Forces and potentials from energy bounds for ¹A′ and ³A′ in LiHeH⁴⁺ (isosceles triangle with apex angle 90°, R = 1.25 bohr)

Two electrons move in the continuum around fixed nuclei: Li and He are each a distance R from H, at an angle of 90°, where R = 1.25. In atomic units Ĥ = h₁ + h₂ + 1/r₁₂, with h = −∇²/2 − 3/r_Li − 1/r_H − 2/r_He. Energies omit the nuclear repulsion, 2/1.25 + 3/1.25 + 6/1.768 ≈ 7.394. The point group is Cs, with Li at (0.75, 0, 0), H at (−0.29, −0.69, 0) and He at (−0.98, 0.35, 0). In each of the sectors ¹A′ (totally symmetric) and ³A′, the levels are E₀ ≤ E₁ ≤ …, with each multiplet counted once. What does an enclosure of E₀ prove about the exact state?

Bounds are rounded outwards (lower ones and ρ down, upper ones up), and the factor 2λ + 2c − s is rounded up. Relative widths come from the printed numbers.

Certified lower bounds on the levels of h include −6.487 (1a′), −4.579 (2a′), −3.264 (3a′) and −2.546 (4a′). Their sums bound the levels of Ĥ, as the repulsion is positive. Bazley's projection, 1/r₁₂ ≥ (Q r₁₂ Q)⁻¹ with Q spanned by the pairs of 23 orbitals, restores part of it:

sector | some low configurations without repulsion | Bazley's E₀ ≥ | Bazley's E₁ ≥
¹A′ | (1a′)² −12.974, 1a′ 2a′ −11.066, 1a′ 3a′ −9.751 | −11.471 | −10.295
³A′ | 1a′ 2a′ −11.066, 1a′ 3a′ −9.751, 1a′ 4a′ −9.033 | −10.436 | −9.052

A normalized ψ of K correlated Gaussians has λ = ⟨Ĥ⟩ and r = (Ĥ − λ)ψ. Even with half its kinetic energy, h is certified to stay above −12. So with T the electrons' kinetic energy and any s > 0, Ĥ + c ≥ (T + s)/2 for c = 24 + s/2. Given ρ ≤ E₁ and μ ≥ ⟨r|(Ĥ + c)⁻¹|r⟩, the weighted Temple inequality bounds λ − E₀ by ε = μ(ρ + c)/(ρ − λ). Where Bazley's bound on E₀ is closer, ε is the distance to that. The part χ of ψ orthogonal to the exact state lies above ρ and has ⟨χ|Ĥ − E₀|χ⟩ ≤ ε, so ‖χ‖² ≤ b = ε/(ρ − λ) and ⟨χ|T|χ⟩ ≤ τ = 2ε + (2λ + 2c − s)b. By hydrogen's inequality ⟨χ|1/r|χ⟩ ≤ ‖χ‖‖∇χ‖, its 1/r₁₂ is at most √(bτ), and its Σ1/r over both electrons twice that. For an operator A ≥ 0, √⟨A⟩ obeys the triangle inequality, so the exact mean lies between the two values (√⟨ψ|A|ψ⟩ ± √⟨χ|A|χ⟩)², once the larger is divided by 1 − b. Each step is rounded outwards, with μ covering the rounding of λ, and each ± has one more unit in its last digit for the rounding of the root before it.

¹A′ has ρ = −10.295, s = 5 and c = 26.5. Some smaller bases give:

K | λ | μ | ε | b | τ | √(T in ψ) ± √τ | exact T
32 | −11.3464 | 0.00406 | 0.0626 | 0.0596 | 1.64 | 2.61 ± 1.30 | [1, 17]
64 | −11.34798 | 0.000512 | 0.00788 | 0.00749 | 0.206 | 2.606 ± 0.455 | [4.6, 9.5]
128 | −11.348178 | 5.48×10⁻⁵ | 0.000844 | 0.000802 | 0.0220 | 2.606 ± 0.150 | [6.0, 7.7]

At K = 256 (25 s), λ = −11.3481971 and μ = 6.47×10⁻⁶. Rounding up, ε = 0.0000996, b = 0.0000996/1.0531971 = 9.46×10⁻⁵, τ = 2·0.0000996 + 25.31·9.46×10⁻⁵ = 0.00260 and √(bτ) = 0.000496.

A | mean in ψ | its root ± √(bound in χ) | exact mean | relative width
T | 6.79156 | 2.6061 ± 0.0511 | [6.52, 7.07] | 8.1%
1/r₁₂ | 1.40628 | 1.1859 ± 0.0224 | [1.35, 1.47] | 8.5%
Σ1/r_Li | 4.99368 | 2.2347 ± 0.0316 | [4.85, 5.14] | 5.8%
Σ1/r_H | 1.80741 | 1.3444 ± 0.0316 | [1.72, 1.90] | 10%
Σ1/r_He | 1.37879 | 1.1742 ± 0.0316 | [1.30, 1.46] | 12%

³A′ has ρ = −9.052, s = 5 and c = 26.5. Some smaller bases give:

K | λ | μ | ε | b | τ | √(T in ψ) ± √τ | exact T
32 | −10.4225 | 0.00455 | 0.0135 | 0.00986 | 0.295 | 2.612 ± 0.545 | [4.2, 10.1]
64 | −10.42434 | 0.000540 | 0.00687 | 0.00501 | 0.150 | 2.612 ± 0.389 | [4.9, 9.1]
128 | −10.424545 | 6.30×10⁻⁵ | 0.000801 | 0.000584 | 0.0175 | 2.612 ± 0.134 | [6.1, 7.6]

At K = 256 (23 s), λ = −10.424566 and μ = 8.72×10⁻⁶. Rounding up, ε = 0.000111, b = 0.000111/1.372566 = 8.09×10⁻⁵, τ = 2·0.000111 + 27.16·8.09×10⁻⁵ = 0.00242 and √(bτ) = 0.000443.

A | mean in ψ | its root ± √(bound in χ) | exact mean | relative width
T | 6.82253 | 2.6120 ± 0.0493 | [6.56, 7.09] | 7.8%
1/r₁₂ | 0.61927 | 0.7869 ± 0.0212 | [0.586, 0.654] | 11%
Σ1/r_Li | 3.66223 | 1.9137 ± 0.0299 | [3.54, 3.78] | 6.6%
Σ1/r_H | 1.79326 | 1.3391 ± 0.0299 | [1.71, 1.88] | 9.5%
Σ1/r_He | 2.54322 | 1.5947 ± 0.0299 | [2.44, 2.64] | 7.9%

The total energy E is E₀ ∈ [λ − ε, λ] plus the centres' own [7.3941, 7.3942]. The virial theorem gives the force on a uniform stretch, −R dE/dR = E + ⟨T⟩:

state | E | E + ⟨T⟩ | dE/dR | the frame tends to
¹A′ | [−3.9542, −3.9539] | [2.5658, 3.1161] | [−2.50, −2.05] | expand
³A′ | [−3.0306, −3.0303] | [3.5294, 4.0597] | [−3.25, −2.82] | expand

The exact means are ordered (with overlapping ones in braces) as follows.
T: {¹A′, ³A′}
1/r₁₂: ³A′ < ¹A′
Σ1/r_Li: ³A′ < ¹A′
Σ1/r_H: {³A′, ¹A′}
Σ1/r_He: ¹A′ < ³A′